²⁸Si in the d5/2–s1/2–d3/2 shell model with a Gaussian force, spin 2

²⁸Si is modelled as six protons and six neutrons outside an inert ¹⁶O core, in the finite basis of the orbits 0d5/2, 1s1/2 and 0d3/2 at ε = 0, 0.9 and 5.1 MeV. They interact only through the force v exp(−r₁₂²/b²), for oscillator orbitals of length b, with v = −30, −30, 0 and 0 MeV in triplet-even, singlet-even, triplet-odd and singlet-odd states. Bound E, the lowest of the 13,562 levels with spin I = 2.

Bounds are rounded outwards (lower ones down, upper ones up). Gaps come from the printed numbers, and each set of other percentages is rounded to sum to 100%, counting any unlisted rest.

Diagonal elements of the interaction V, in MeV:
d5/2–d5/2, J = 0…5: −2.48, −1.45, −0.89, −1.20, −0.47, −2.35
d5/2–s1/2, J = 2, 3: −0.93, −2.32 (T = 0) and −1.39, 0 (T = 1)
d5/2–d3/2, J = 1…4: −3.16, −1.85, −1.04, −2.35 (T = 0) and 0, −0.44, 0, −1.88 (T = 1)
s1/2–s1/2, J = 0, 1: −2.44, −2.44
s1/2–d3/2, J = 1, 2: −2.32, −1.39 (T = 0) and 0, −0.93 (T = 1)
d3/2–d3/2, J = 0…3: −1.65, −1.37, −0.52, −1.97
Between J = 0 pairs in d5/2, s1/2, d3/2, V ≈ [−2.48, −0.80, −2.03; −0.80, −2.44, −0.66; −2.03, −0.66, −1.65].

Average over all determinants of protons (d5/2)⁶, neutrons (d5/2)⁶. Pair counts times means of the unrounded V, isospin 0 then 1, are 21·(−1.839) + 45·(−0.744) for d5/2–d5/2. With Σε = 0, this centroid, taken without regard to spin, is −72.10.

H is the sum over 66 pairs of V + (ε₁ + ε₂)/11, whose lowest eigenvalues, with their (J, T), are at least −4.329 (0, 1), −4.307 (1, 0), −3.062 (3, 0) and −2.897 (2, 1). So E ≥ 66·(−4.329) ≥ −285.72. By Yang's bound one pair state holds at most 12·14/(2·24) = 7/2 pairs, so filling the multiplets gives E ≥ (21/2)·(−4.329) + (21/2)·(−4.307) + (49/2)·(−3.062) + (41/2)·(−2.897) ≥ −225.09.

Minimizing ⟨H⟩ over two-body density matrices that obey necessary conditions gives a lower bound. Coupled to good angular momentum, the matrix has 63 entries, with ⟨I²⟩ = 6 (which fixes the spin only on average). D, Q and G require ⟨O†O⟩ ≥ 0 for O = aa, a†a† and a†a, and T1 and T2 require ⟨O†O + OO†⟩ ≥ 0 for a†a†a† and a†a†a, in blocks labelled by the rank and isospin of O. Where a row's optimum clearly violates a block not yet imposed, one is named.
conditions | blocks, largest size | E ≥ | gap | violated eigenvalue | time
D | 10, 5 | −239.90 | 1844% | G(0, 1): −8.0 | 40 ms
DQ | 20, 5 | −221.29 | 1629% | G(0, 1): −5.0 | 60 ms
DG | 22, 8 | −88.32 | 88% | Q(3, 0): −0.15 | 60 ms
DQG | 32, 8 | −87.06 | 73% | T2(3/2, 1/2): −0.19 | 60 ms
+T1 | 45, 22 | −85.51 | 55% | T2(5/2, 1/2): −0.11 | 0.2 s
+T2 | 60, 66 | −83.10 | 27% | – | 1 s
From above, diagonalization (81,122 states, 13 s) gives −80.73. So −83.10 ≤ E ≤ −80.73 MeV, with the lower bound from the +T2 row, whose own certificate isn't printed. Gaps to that upper bound are shares of 8.63 MeV, the trial state's gain below the centroid.

In the trial state, the DQG certificate's squares make up its gap of 6.33 MeV (G 74%, Q 17%, D 9%). Of its 12 G blocks, these matter most. Listed, from unrounded values, are the lowest eigenvalue at the DQ optimum, the MeV lost if the block is dropped, its squares' value in the trial state, and the main transitions in its leading square.
block | eigenvalue | loss | value | transitions
(1, 0) | −1.62 | 26 | 0.37 | 51% d3/2→d5/2, 16% s1/2→s1/2, 12% d3/2→d3/2
(0, 1) | −5.00 | 23 | 0.002 | 49% d5/2→d5/2, 36% d3/2→d3/2, 15% s1/2→s1/2
(1, 1) | −1.96 | 13 | 0.97 | 48% d3/2→d5/2, 22% d5/2→d5/2, 15% s1/2→s1/2
(2, 1) | −3.53 | 2.6 | 0.67 | 33% d3/2→d5/2, 28% d3/2→s1/2, 21% s1/2→d5/2
(3, 0) | −2.29 | 1.9 | 0.95 | 48% d3/2→d5/2, 18% d3/2→d3/2, 13% d5/2→d3/2
(2, 0) | −3.51 | 1.6 | 0.90 | 50% d3/2→d5/2, 26% d3/2→s1/2, 11% s1/2→d3/2
(3, 1) | −1.48 | 1.1 | 0.71 | 29% d5/2→s1/2, 25% d5/2→d5/2, 21% d3/2→d5/2
(4, 0) | −0.14 | 0.056 | 0.12 | 76% d3/2→d5/2, 24% d5/2→d3/2

The orbits' occupations (uncertified), and the number of pairs in the fullest J = 0 isotriplet:
optimum | d5/2 | s1/2 | d3/2 | pairs
DQ | 6.00 | 2.00 | 4.00 | <0.001
DQG | 7.14 | 2.67 | 2.19 | 3.18
+T1 | 7.60 | 2.74 | 1.66 | 3.12
+T2 | 7.84 | 2.93 | 1.24 | 2.85
diagonalization | 7.76 | 2.80 | 1.43 | 2.37

With ⟨H⟩ ≤ −80.73 added, the last rung proves that the lowest state has, on average, 6.16 to 9.97 nucleons in d5/2, 0.98 to 3.93 in s1/2 and 0.19 to 2.74 in d3/2. So d5/2 holds at least 2.03 fewer than the 12 of simple filling.